Building a superpotential for the Cornell potential for charmonium, one function at a time

In the continuum in three dimensions, H = −0.625∇² + V(r), in GeV and GeV⁻¹, for two quarks of mass 1.6, with V(r) = −0.25/r + 0.15r. Bound the lowest level E with ℓ = 2 and with ℓ = 4 by factorizing H. Errors are relative to the kinetic energy.

Bounds are rounded outwards (lower ones down, upper ones up). Errors come from the printed numbers, unless stated otherwise; those marked "under" are worst cases, rounded up.

For ℓ = 2 and any φ(r), let A = d/dr − 3/r + φ. On reduced radial functions H = 0.625A†A + L, where L = V + 0.625(φ′ + 6φ/r − φ²), so E ≥ inf L (Barta), as A†A ≥ 0. If the solution of Au = 0 has a finite norm and energy, it gives the upper bound ⟨L⟩. Maximizing inf L is a convex problem. Of 32 candidate terms, each step adds the one that does best and can be rounded and proved in interval arithmetic, with near ties going to the shorter formula. A few of the others, picked by rank, are compared with it, using unrounded and uncertified optima. The tables give each step's bounds, L at a few radii, and the time to round and prove the lower bound. Errors are measured from the middle of the node count's interval.

1. Alone, √(1 + r) leaves an error of 8.6%. Using a constant instead would make it 2.5 times as large, and using 1/(20 + r) instead would make it 3.1 times as large. With φ = 0.33√(1 + r), L = −0.25/r − 0.0680625 + 0.0819375r + 1.2375√(1 + r)/r + 0.103125/√(1 + r) ≥ 0.933, tightest at r ≈ 4.3. Here u = r³ exp(−0.22(1 + r)^(3/2)).
2. Adding r e^(−0.05r) removes 96% of the error. That gain would be 99% as large with r e^(−0.0025r²), 85% with √(20 + r) and under 1% with 1/r. With φ = 0.087√(1 + r) + 0.1555r e^(−0.05r), L = −0.25/r − 0.004730625 + 0.145269375r + 0.32625√(1 + r)/r − 0.016910625r√(1 + r)e^(−0.05r) + 0.6803125e^(−0.05r) − 0.004859375r e^(−0.05r) − 0.01511265625r²e^(−0.1r) + 0.0271875/√(1 + r) ≥ 0.9629, tightest at r ≈ 5.0. Here u = r³ exp(−0.058(1 + r)^(3/2) + 62.2e^(−0.05r) + 3.11r e^(−0.05r)).
3. Adding e^(−0.05r) removes 66% of the error. That gain would be 80% as large with r/√(400 + r²), 47% with a constant and 9.7% with √r. With φ = 0.285√(1 + r) + 0.075r e^(−0.05r) − 0.2183e^(−0.05r), φ′ = 0.1425/√(1 + r) + 0.00375(20 − r)e^(−0.05r) + 0.010915e^(−0.05r) and L ≥ 0.96375, tightest at r ≈ 2.4 and 4.9.
4. Adding r/(4 + r²) removes 85% of the error. That gain would be 98% as large with 1/r. With φ = 0.424√(1 + r) + 0.0175r e^(−0.05r) − 0.3566e^(−0.05r) − 0.04295r/(4 + r²), φ′ = 0.212/√(1 + r) + 0.000875(20 − r)e^(−0.05r) + 0.01783e^(−0.05r) + 0.04295(2 + r)(r − 2)/(4 + r²)² and L ≥ 0.96412, tightest at r ≈ 3.3 and 6.0.
5. Adding r/(1 + r²) removes 87% of the error. That gain would be 90% as large with r e^(−r). With φ = 0.435√(1 + r) + 0.0128r e^(−0.05r) − 0.3673e^(−0.05r) − 0.03353r/(4 + r²) − 0.01033r/(1 + r²), φ′ = 0.2175/√(1 + r) + 0.00064(20 − r)e^(−0.05r) + 0.018365e^(−0.05r) + 0.03353(2 + r)(r − 2)/(4 + r²)² + 0.01033(1 + r)(r − 1)/(1 + r²)² and L ≥ 0.9641767, tightest at r ≈ 3.9 and 6.4.

A validated node count gives 0.964184950 < E < 0.964184951, with a kinetic energy near 0.363.
step | lower | error | upper | error | L(2) | L(3.1) | L(4.3) | L(5.8) | L(8) | time
1 | 0.933 | 8.6% | 0.9671 | 0.80% | 1.102 | 0.965 | 0.933 | 0.960 | 1.055 | 10 ms
2 | 0.9629 | 0.35% | 0.964210 | 0.0069% | 0.9633 | 0.9638 | 0.9633 | 0.9638 | 0.9809 | 30 ms
3 | 0.96375 | 0.12% | 0.9641894 | 0.0012% | 0.96390 | 0.96389 | 0.96382 | 0.96413 | 0.97132 | 80 ms
4 | 0.96412 | 0.018% | 0.964185011 | 0.000017% | 0.964725 | 0.964123 | 0.964143 | 0.964121 | 0.964497 | 0.1 s
5 | 0.9641767 | 0.0023% | 0.9641849528 | under 8×10⁻⁷% | 0.9641780 | 0.9641832 | 0.9641787 | 0.9641804 | 0.9642754 | 0.2 s

Refitting without one term multiplies the final unrounded error by 150 (√(1 + r)), 13 (r e^(−0.05r)), 130 (e^(−0.05r)), 44 (r/(4 + r²)) and 8.0 (r/(1 + r²)). At step 5 the dual optimum (uncertified), the lowest-energy distribution that these terms can't rule out, puts probabilities 0.088, 0.640 and 0.272 at r ≈ 2.06, 3.92 and 6.38. Its ⟨r⟩ ≈ 4.43 and ⟨V⟩ ≈ 0.602 compare with the true 4.42 and 0.601.

For ℓ = 4, L = V + 0.625(φ′ + 10φ/r − φ²).

1. Alone, √(2 + r) leaves an error of 6.6%. Using a constant instead would make it 2.1 times as large, and using 1/(20 + r) instead would make it 2.8 times as large. With φ = 0.3√(2 + r), L = −0.25/r − 0.1125 + 0.09375r + 1.875√(2 + r)/r + 0.09375/√(2 + r) ≥ 1.324, tightest at r ≈ 5.8. Here u = r⁵ exp(−0.2(2 + r)^(3/2)).
2. Adding e^(−0.1r) removes 99% of the error. That gain would be about as large with 1/(20 + r). With φ = 0.4076√(2 + r) − 0.535e^(−0.1r), L = −0.25/r − 0.2076722 + 0.0461639r + 2.5475√(2 + r)/r + 0.2725825√(2 + r)e^(−0.1r) − 3.34375e^(−0.1r)/r + 0.0334375e^(−0.1r) + 0.127375/√(2 + r) − 0.178890625e^(−0.2r) ≥ 1.35528, tightest at r ≈ 6.4. Here u = r⁵ exp(−1019(2 + r)^(3/2)/3750 − 5.35e^(−0.1r)).
3. Adding r e^(−0.05r) removes 91% of the error. That gain would be about as large with a constant. With φ = 0.456√(2 + r) − 0.602e^(−0.1r) − 0.022427r e^(−0.05r), φ′ = 0.228/√(2 + r) + 0.0602e^(−0.1r) + 0.00112135(r − 20)e^(−0.05r) and L ≥ 1.355665, tightest at r ≈ 4.6 and 7.6.

A validated node count gives 1.355703935 < E < 1.355703936, with a kinetic energy near 0.481.
step | lower | error | upper | error | L(3) | L(4.7) | L(6) | L(7.6) | L(10) | time
1 | 1.324 | 6.6% | 1.3597 | 0.83% | 1.525 | 1.344 | 1.325 | 1.362 | 1.477 | 8 ms
2 | 1.35528 | 0.088% | 1.3557060 | 0.00043% | 1.35567 | 1.35565 | 1.35533 | 1.35569 | 1.36067 | 50 ms
3 | 1.355665 | 0.0081% | 1.355703955 | 4.1×10⁻⁶% | 1.356265 | 1.355666 | 1.355688 | 1.355667 | 1.356048 | 70 ms

At step 3 the dual optimum (uncertified), the lowest-energy distribution that these terms can't rule out, puts probabilities 0.51 and 0.49 at r ≈ 4.7 and 7.6. Its ⟨r⟩ ≈ 6.12 and ⟨V⟩ ≈ 0.875 compare with the true 6.12 and 0.875.

These factorizations alone put the excitation energy between 0.391480 and 0.391528.